Free fermions in disguise: an open chain of ten spins with multi-spin terms

Each site has a spin ½ with Pauli matrices X, Y, Z, and a string is a product of these. Enclose the lowest eigenvalue E₀ of
  (a) H = −2X₁ − Z₁X₂ − Z₂X₃ − Z₂Z₃X₄ − 2Z₄X₅ − 2Z₄Z₅X₆ − Z₅Z₆X₇ − 2Z₇X₈ − Z₇Z₈X₉ − Z₈Z₉X₁₀
  (b) H = −2X₁ − 2Z₁X₂ − 2Z₂X₃ − 2Z₂Z₃X₄ − 2Z₄X₅ − Z₄Z₅X₆ − 2Z₅Z₆X₇ − Z₇X₈ − 2Z₇Z₈X₉ − 2Z₈Z₉X₁₀
  (c) H = −2X₁ − 2Z₁X₂ − 2Z₂X₃ − 2Z₂Z₃X₄ − Z₄X₅ − 2Z₄Z₅X₆ − Z₅Z₆X₇ − Z₇X₈ − Z₇Z₈X₉ − 2Z₈Z₉X₁₀

Bounds, including intermediate ones, are rounded outwards (lower ones down, upper ones up). Percentages come from the rounded numbers as printed.

(a) A sum Σ aP of mutually anticommuting strings squares to Σ a², so it is at least −√(Σ a²). Splitting the terms into such groups,
  −2X₁ − Z₁X₂ ≥ −√(4 + 1) = −√5
  −Z₂X₃ − Z₂Z₃X₄ ≥ −√(1 + 1) = −√2
  −2Z₄X₅ − 2Z₄Z₅X₆ − Z₅Z₆X₇ ≥ −√(4 + 4 + 1) = −3
  −2Z₇X₈ − Z₇Z₈X₉ − Z₈Z₉X₁₀ ≥ −√(4 + 1 + 1) = −√6
and E₀ ≥ −3 − √2 − √5 − √6 ≥ −9.0998.

Among earlier terms, the j-th anticommutes with just those from number k on, where k = 1, 2, 2, 4, 4, 5, 7, 7, 8 for j = 2 to 10. As k never falls, the anticommutation graph is a unit interval graph, with no claw and no chordless cycle beyond triangles. By the theorem of Fendley and of Elman, Chapman and Flammia, the levels are then all the sums Σ ±ε, where the 1/ε² are the roots of Q(u), the sum over commuting subsets of terms of Π(−u·coefficient²). Let Qⱼ be Q for the first j terms. A subset either omits the j-th term or omits its neighbours. From Q₀ = 1,
  Q₁ = Q₀ − 4uQ₀ = 1 − 4u
  Q₂ = Q₁ − uQ₀ = 1 − 5u
  Q₃ = Q₂ − uQ₁ = 1 − 6u + 4u²
  Q₄ = Q₃ − uQ₁ = 1 − 7u + 8u²
  Q₅ = Q₄ − 4uQ₃ = 1 − 11u + 32u² − 16u³
  Q₆ = Q₅ − 4uQ₃ = 1 − 15u + 56u² − 32u³
  Q₇ = Q₆ − uQ₄ = 1 − 16u + 63u² − 40u³
  Q₈ = Q₇ − 4uQ₆ = 1 − 20u + 123u² − 264u³ + 128u⁴
  Q₉ = Q₈ − uQ₆ = 1 − 21u + 138u² − 320u³ + 160u⁴
  Q₁₀ = Q₉ − uQ₇ = 1 − 22u + 154u² − 383u³ + 200u⁴
So x = ε² is a root of x⁴ − 22x³ + 154x² − 383x + 200:
  0.83 < ε < 0.84, where it goes from about 2.3 to −1.1
  2.11 < ε < 2.12, where it goes from about −1.2 to 0.14
  2.39 < ε < 2.4, where it goes from about 1.3 to −0.24
  3.32 < ε < 3.33, where it goes from about −12 to 12

Hence E₀ ≥ −0.84 − 2.12 − 2.4 − 3.33 = −8.69 and E₀ ≤ −8.650, with a gap of at least 1.66 to the next distinct level. Numerically (uncertified) E₀ ≈ −8.6795, so the first bound was 4.8% too low.

(b) Grouping the terms,
  −2Z₁X₂ − 2Z₂X₃ − 2Z₂Z₃X₄ ≥ −√(4 + 4 + 4) = −2√3
  −2Z₄X₅ − Z₄Z₅X₆ − 2Z₅Z₆X₇ ≥ −√(4 + 1 + 4) = −3
  −Z₇X₈ − 2Z₇Z₈X₉ − 2Z₈Z₉X₁₀ ≥ −√(1 + 4 + 4) = −3
  −2X₁ ≥ −2
and E₀ ≥ −8 − 2√3 ≥ −11.4642.

From Q₀ = 1,
  Q₁ = Q₀ − 4uQ₀ = 1 − 4u
  Q₂ = Q₁ − 4uQ₀ = 1 − 8u
  Q₃ = Q₂ − 4uQ₁ = 1 − 12u + 16u²
  Q₄ = Q₃ − 4uQ₁ = 1 − 16u + 32u²
  Q₅ = Q₄ − 4uQ₃ = 1 − 20u + 80u² − 64u³
  Q₆ = Q₅ − uQ₃ = 1 − 21u + 92u² − 80u³
  Q₇ = Q₆ − 4uQ₄ = 1 − 25u + 156u² − 208u³
  Q₈ = Q₇ − uQ₆ = 1 − 26u + 177u² − 300u³ + 80u⁴
  Q₉ = Q₈ − 4uQ₆ = 1 − 30u + 261u² − 668u³ + 400u⁴
  Q₁₀ = Q₉ − 4uQ₇ = 1 − 34u + 361u² − 1292u³ + 1232u⁴
So x = ε² is a root of x⁴ − 34x³ + 361x² − 1292x + 1232:
  1.22 < ε < 1.23, where it goes from about 1.5 to −8.9
  2.08 < ε < 2.09, where it goes from about −3.6 to 6.7
  3.35 < ε < 3.36, where it goes from about 4.5 to −21
  4.11 < ε < 4.12, where it goes from about −45 to 47

Hence E₀ ≥ −1.23 − 2.09 − 3.36 − 4.12 = −10.8 and E₀ ≤ −10.760, with a gap of at least 2.44 to the next distinct level. Numerically E₀ ≈ −10.7717, so the first bound was 6.4% too low.

(c) Grouping the terms,
  −2Z₁X₂ − 2Z₂X₃ − 2Z₂Z₃X₄ ≥ −√(4 + 4 + 4) = −2√3
  −Z₄X₅ − 2Z₄Z₅X₆ − Z₅Z₆X₇ ≥ −√(1 + 4 + 1) = −√6
  −Z₇X₈ − Z₇Z₈X₉ − 2Z₈Z₉X₁₀ ≥ −√(1 + 1 + 4) = −√6
  −2X₁ ≥ −2
and E₀ ≥ −2 − 2√3 − 2√6 ≥ −10.3631.

From Q₀ = 1,
  Q₁ = Q₀ − 4uQ₀ = 1 − 4u
  Q₂ = Q₁ − 4uQ₀ = 1 − 8u
  Q₃ = Q₂ − 4uQ₁ = 1 − 12u + 16u²
  Q₄ = Q₃ − 4uQ₁ = 1 − 16u + 32u²
  Q₅ = Q₄ − uQ₃ = 1 − 17u + 44u² − 16u³
  Q₆ = Q₅ − 4uQ₃ = 1 − 21u + 92u² − 80u³
  Q₇ = Q₆ − uQ₄ = 1 − 22u + 108u² − 112u³
  Q₈ = Q₇ − uQ₆ = 1 − 23u + 129u² − 204u³ + 80u⁴
  Q₉ = Q₈ − uQ₆ = 1 − 24u + 150u² − 296u³ + 160u⁴
  Q₁₀ = Q₉ − 4uQ₇ = 1 − 28u + 238u² − 728u³ + 608u⁴
So x = ε² is a root of x⁴ − 28x³ + 238x² − 728x + 608:
  1.14 < ε < 1.15, where it goes from about 5.3 to −0.22
  2.09 < ε < 2.1, where it goes from about −0.46 to 2.9
  2.6 < ε < 2.61, where it goes from about 1.4 to −4.7
  3.94 < ε < 3.95, where it goes from about −13 to 99

Hence E₀ ≥ −1.15 − 2.1 − 2.61 − 3.95 = −9.81 and E₀ ≤ −9.770, with a gap of at least 2.28 to the next distinct level. Numerically E₀ ≈ −9.7844, so the first bound was 5.9% too low.